Casimir inequalities for a spin-(1, ½, 1) Heisenberg strip with three sites, one triangle and one square per cell

Each cell n ∈ ℤ has spins aₙ, bₙ and cₙ of lengths 1, ½ and 1 (ħ = 1), and

H = Σₙ [aₙ·bₙ + bₙ·aₙ₊₁ + 4 (aₙ·cₙ + cₙ·aₙ₊₁ + bₙ·bₙ₊₁)].

Bound the ground-state energy per cell, e, in exact rationals by adding angular momenta.

Bounds and percentage ranges are rounded outwards (lower ends down, upper ends up), but a fraction's decimal after ≈ is rounded to the nearest. The gap and percentages come from the printed bounds.

Averaged over n, let x = ⟨aₙ·bₙ + bₙ·aₙ₊₁⟩/2, y = ⟨aₙ·cₙ + cₙ·aₙ₊₁⟩/2 and z = ⟨bₙ·bₙ₊₁⟩, so that e = 2x + 8y + 4z. A block here is two groups of spins, with one coupling inside each and one between them. The pairs in a group of total length A add up to [A(A + 1) − Σs(s + 1)]/2, and groups of lengths A ≥ B have a scalar product in [−B(A + 1), AB]. A block's lowest level, averaged over its images under the lattice's symmetries, is a linear inequality on the means, and a linear program combines these.

Single bonds give x ≥ −1, y ≥ −2 and z ≥ −3/4, so e ≥ −2 − 16 − 3 = −21.

Blocks of three spins:
- With b₁ + b₂ of length 0 or 1, a₂·(b₁ + b₂) + 2 b₁·b₂ is at least 0 − 3/2 = −3/2 or −2 + 1/2 = −3/2, so x + z ≥ −3/4 (the last optimum had −7/4).
- c₁·(a₁ + a₂) ≥ −1×(2 + 1), so y ≥ −3/2 (was −2).
- b₂·(b₁ + b₃) ≥ −½×(1 + 1), so z ≥ −1/2 (was −3/4).
Then e = 2(x + z) + 8y + 2z ≥ −3/2 − 12 − 1 = −29/2 = −14.5. An optimal point is x = −1/4, y = −3/2, z = −1/2. Such blocks of four, five or six gain nothing in x, y and z alone.

Bring in the uncoupled p = ⟨bₙ·cₙ⟩, q = ⟨bₙ·cₙ₊₁ + cₙ·bₙ₊₁⟩/2 and r = ⟨cₙ·cₙ₊₁⟩, which must cancel in the end:
- With b₁ + c₁ + b₂ + c₂ of length 0, 1, 2 or 3, 3 a₂·(b₁ + c₁ + b₂ + c₂) + b₁·c₁ + b₁·b₂ + b₁·c₂ + c₁·b₂ + c₁·c₂ + b₂·c₂ is at least 0 − 11/4 = −11/4, −6 − 7/4 = −31/4, −9 + 1/4 = −35/4 or −12 + 13/4 = −35/4, so 6x + 6y + z + 2p + 2q + r ≥ −35/4.
- With b₁ + b₂ of length 0 or 1, −c₁·(b₁ + b₂) + b₁·b₂ is at least 0 − 3/4 = −3/4 or −1 + 1/4 = −3/4, so z − p − q ≥ −3/4.
- c₁·c₂ ≤ 1×1, so r ≤ 1.
Then e = (1/3)(6x + 6y + z + 2p + 2q + r) + 6y + 3z + (2/3)(z − p − q) − (1/3)r ≥ −35/12 − 9 − 3/2 − 1/2 − 1/3 = −57/4 = −14.25. An optimal point is x = −1/8, y = −3/2, z = −1/2, p = 1/5, q = 1/20, r = 1.

All two-group blocks of up to six among seven consecutive spins (ordered a₁, b₁, c₁, a₂, …), with 13 unknowns, stay at −57/4. The uncoupled p, q and r were picked with hindsight, by trying subsets of the means in this program's certificate.

From above, take products of blocks in which two groups at full length are coupled to their least total spin. The projection theorem gives the moments, and a bond between blocks has their product. Periods of 1, 2 and 3 cells were searched.
- Single spins, repeated every two cells: point a₁, a₂, b₂ up and b₁, c₁, c₂ down. Then x = (−2×1/2 + 2×1/2)/4 = 0, y = −1 and z = −1/4, so e ≤ −9.
- Pairs, repeated every two cells: couple b₁ with b₂ to a singlet, so that ⟨b₁·b₂⟩ = −3/4; point a₁, a₂ up and c₁, c₂ down. Then x = 0, y = −1 and z = (−3/4 + 0)/2 = −3/8, so e ≤ −19/2 = −9.5.
- Up to five spins, repeated every three cells: couple a₁ + a₂ (spin 2) with c₁ to total spin 1, pointing up, so that, for example, ⟨a₁·c₁⟩ = −3/2, ⟨aᶻ₁⟩ = 3/4 and ⟨cᶻ₁⟩ = −1/2; likewise c₂ + c₃ with a₃, pointing down; couple b₁ + b₃ (spin 1) with b₂ to total spin ½, pointing down, so that, for example, ⟨b₁·b₂⟩ = −1/2, ⟨bᶻ₁⟩ = −1/3 and ⟨bᶻ₂⟩ = 1/6. Then x = (−3×1/4 + 1/8 − 1/6 + 1/12)/6 = −17/144, y = (−4×3/2 − 2×9/16)/6 = −19/16 and z = (−2×1/2 + 1/9)/3 = −8/27, so e ≤ −2359/216 ≈ −10.9213.

Numerically, locally translation-invariant density matrices on 8 spins certify e ≥ −13.540 (0.5 s for the best cluster tried), and a matrix-product state of bond dimension 32 certifies e ≤ −13.016 (1 s). The gap between the rational bounds −57/4 and −2359/216 is 3.33, about 26% of |e| ≈ 13.016. By the numerical bounds, the rational lower bound's own error is 21 to 38% of that gap.

The matrix-product state has x = −0.0430, y = −1.3983, z = −0.4358, p = 0.0435, q = 0.0223 and r = 0.7477 (uncertified). Its excess over −57/4, which includes its own error, is the sum of each inequality's slack times its multiplier:

inequality | slack | multiplier | product
6x + 6y + z + 2p + 2q + r ≥ −35/4 | 0.5457 | 1/3 | 0.1819
y ≥ −3/2 | 0.1017 | 6 | 0.6102
z ≥ −1/2 | 0.0642 | 3 | 0.1926
z − p − q ≥ −3/4 | 0.2484 | 2/3 | 0.1656
r ≤ 1 | 0.2523 | 1/3 | 0.0841

These products, from the rounded means, add up to 1.2344.

With coupling J on the y and z bonds, e = 2x + 2Jy + Jz. Keep to coupled pairs. Other blocks then matter too:
- b₁·(a₁ + a₂) ≥ −½×(2 + 1), so x ≥ −3/4.
- a₂·(b₁ + c₁ + b₂ + c₂) ≥ −1×(3 + 1), so x + y ≥ −2.

J | optimal x, y, z | e ≥
0 to 2/3 | −3/4, −5/4, 0 | −3/2 − (5/2)J
2/3 to 2 | −1/2, −3/2, −1/4 | −1 − (13/4)J
2 to 8 | −1/4, −3/2, −1/2 | −1/2 − (7/2)J